Weighted cluster bounds for the Kondo lattice model on the simple cubic lattice at n = 1

Spin-½ electrons move on an infinite three-dimensional lattice. Each site i also has a localized spin ½, labelled i′. The bond vectors, in the lattice basis, are (1,0,0), (0,1,0), (0,0,1). Each site has six bonds.

  H = −Σ_bonds t T_ij + Σ_sites J_K S_i·S_i′,

with T_ij = Σ_σ (c†_iσ c_jσ + h.c.) and S_i the spin at i. Here t = 1 and J_K = 2. There is n = 1 electron per site, and e is the ground-state energy per site. How well do clusters of 2 to 6 sites, and stars, bound e from below?

Bounds are rounded outwards (lower ones down, upper ones up), and levels are rounded down unless marked “about”. Gaps and percentages come from the printed numbers.

Single bonds. Sharing each site's terms equally among its bonds writes H as a sum of two-site operators h.
  3 per cell: h = −T_12 + (1/3)(S_1·S_1′ + S_2·S_2′). With N = 0 to 4 electrons the lowest levels are 0, −1/12 − (1/6)√43 ≥ −1.1763, −2.0248, −1/12 − (1/6)√43 ≥ −1.1763 and 0.
The minima add, so e ≥ 3 × (−2.0248) = −6.0744.

Stars. Give each site its own terms and half of each of its bonds. Its neighbours then enter through a single orbital 2, with hopping ½√(Σt²).
  Σt² = 6 × 1², so h = −√1.5 T_12 + 2 S_1·S_1′, with lowest levels 0, −0.75 − 0.25√33 ≥ −2.1862, −2.6825, −0.75 − 0.25√33 ≥ −2.1862 and 0 for N = 0 to 4.
So e ≥ −2.6825.

Upper bounds come from trial states. Uncorrelated sites, filled at random so as to minimize just the on-site terms, have energy −1.5. A Fermi sea among frozen local spins (hardly any net spin) gives e ≤ −2.1119. Separate rods holding 1/2 of the bonds, in matrix-product states of bond dimension 50, give e ≤ −1.9827. A gap is the distance from a lower bound to −2.1119, relative to the energy −1.5 + 2.1119 = 0.6119 gained over the uncorrelated sites.

Anderson's clusters. Averaging a ground state over the lattice's symmetries keeps its energy and gives equivalent terms equal means. So if a cluster operator h has the same total coefficient, for each type of term, as one cell of H, then e = ⟨h⟩, which is at least the lowest level λ of h over all sectors of particle number and Sᶻ. Particle–hole symmetry makes a chemical potential unnecessary. A cluster's means refer to the lowest state of h, or to a mixture if there are several. The table gives the lower bound on e when each total is shared equally, and when the shares are optimized. Sites are named by position, so 100 is the site at (1,0,0).
row | sites | shape | bonds | largest sector | equal weights | optimized | gap | seconds
(a) | 000 001 010 | path | 2 | 56 | −4.6551 | −4.3559 | 367% | 0.1
(b) | 000 001 010 011 | 4-ring | 4 | 346 | −3.5949 | −3.5949 | 242% | <0.1
(c) | 000 001 010 100 | star | 3 | 346 | −4.0946 | −3.6108 | 245% | 0.1
(d) | 000 001 010 011 100 | 4-ring, one dangling site | 5 | 2252 | −3.6998 | −3.4457 | 218% | 2
(e) | 001 010 011 012 021 | star | 4 | 2252 | −3.7764 | −3.1772 | 174% | 0.8
(f) | 000 001 010 011 100 101 | two 4-rings | 7 | 15184 | −3.4876 | −3.3750 | 206% | 41
(g) | 001 010 011 012 021 111 | star | 5 | 15184 | −3.5636 | −2.8892 | 127% | 42
With equal weights (d) and (e) each lose to some smaller cluster. Optimized, (d) with 5 sites beats every equal-weight row. At equal size, optimized (e) beats (d) and (g) beats (f) despite having fewer bonds. No row reaches the star bound.

Number the sites as listed, from 1. Row (a) has bonds 12 13. Its optimized weights round to
  h = −3(T_12 + T_13)/2 + 2 S_1·S_1′.
With 0, 1, 2, … electrons the lowest levels are about 0.00, −3.00, −4.356, −4.356, −4.356, −3.00, 0.00. The proved minimum gives e ≥ −4.3559.

Row (c) has bonds 12 13 14. Its optimized weights round to
  h = −3(T_12 + T_13 + T_14)/3 + 2 S_1·S_1′.
The levels are about 0.00, −2.64, −3.611, −3.611, −3.611, −3.611, −3.611, −2.64, 0.00. The proved minimum gives e ≥ −3.6108.

Row (d) has bonds 12 13 15 24 34. Its optimized weights round to
  h = −1.67(T_12 + T_13)/2 − 0.44 T_15 − 0.89(T_24 + T_34)/2 + 1.48 S_1·S_1′ + 0.03(S_2·S_2′ + S_3·S_3′)/2 + 0.49 S_4·S_4′.
The levels are about 0.00, −1.99, −3.00, −3.39, −3.438, −3.446, −3.438, −3.39, −3.00, −1.99, 0.00. The proved minimum gives e ≥ −3.4457.

Row (e) has bonds 13 23 34 35. In its certificate, h is the sum over rows of the coefficient times the average of the operators.
operators | equal share | mean at equal shares (uncertified) | optimized coefficient, rounded
S_i·S_i′, total 2:
  S_1·S_1′, S_2·S_2′, S_4·S_4′, S_5·S_5′ | 4/5 | −0.51 | 0
  S_3·S_3′ | 1/5 | −0.06 | 2
The terms that leave no choice add −3(T_13 + T_23 + T_34 + T_35)/4.
The levels are about 0.00, −2.43, −3.177, −3.177, −3.177, −3.177, −3.177, −3.177, −3.177, −2.43, 0.00. The proved minimum gives e ≥ −3.1772. Equal weights let ⟨S_3·S_3′⟩ exceed ⟨S_1·S_1′⟩ by 0.45, and the optimum brings both to about −0.21.

Reweighting (e) gains 0.5992, or 36% of its gap at equal weights.

The gap 1.0653 of (e) splits among the terms of H by the difference of their uncertified means:
term | coefficient per site | mean in the bound | in the best trial state | part of the gap
T_ij | −3 | 0.9213 | 0.6426 | 0.836
S_i·S_i′ | 2 | −0.2067 | −0.0920 | 0.229

Result: −2.6825 ≤ e ≤ −2.1119, a gap of 93%. The lower bound comes from the stars, as worked above.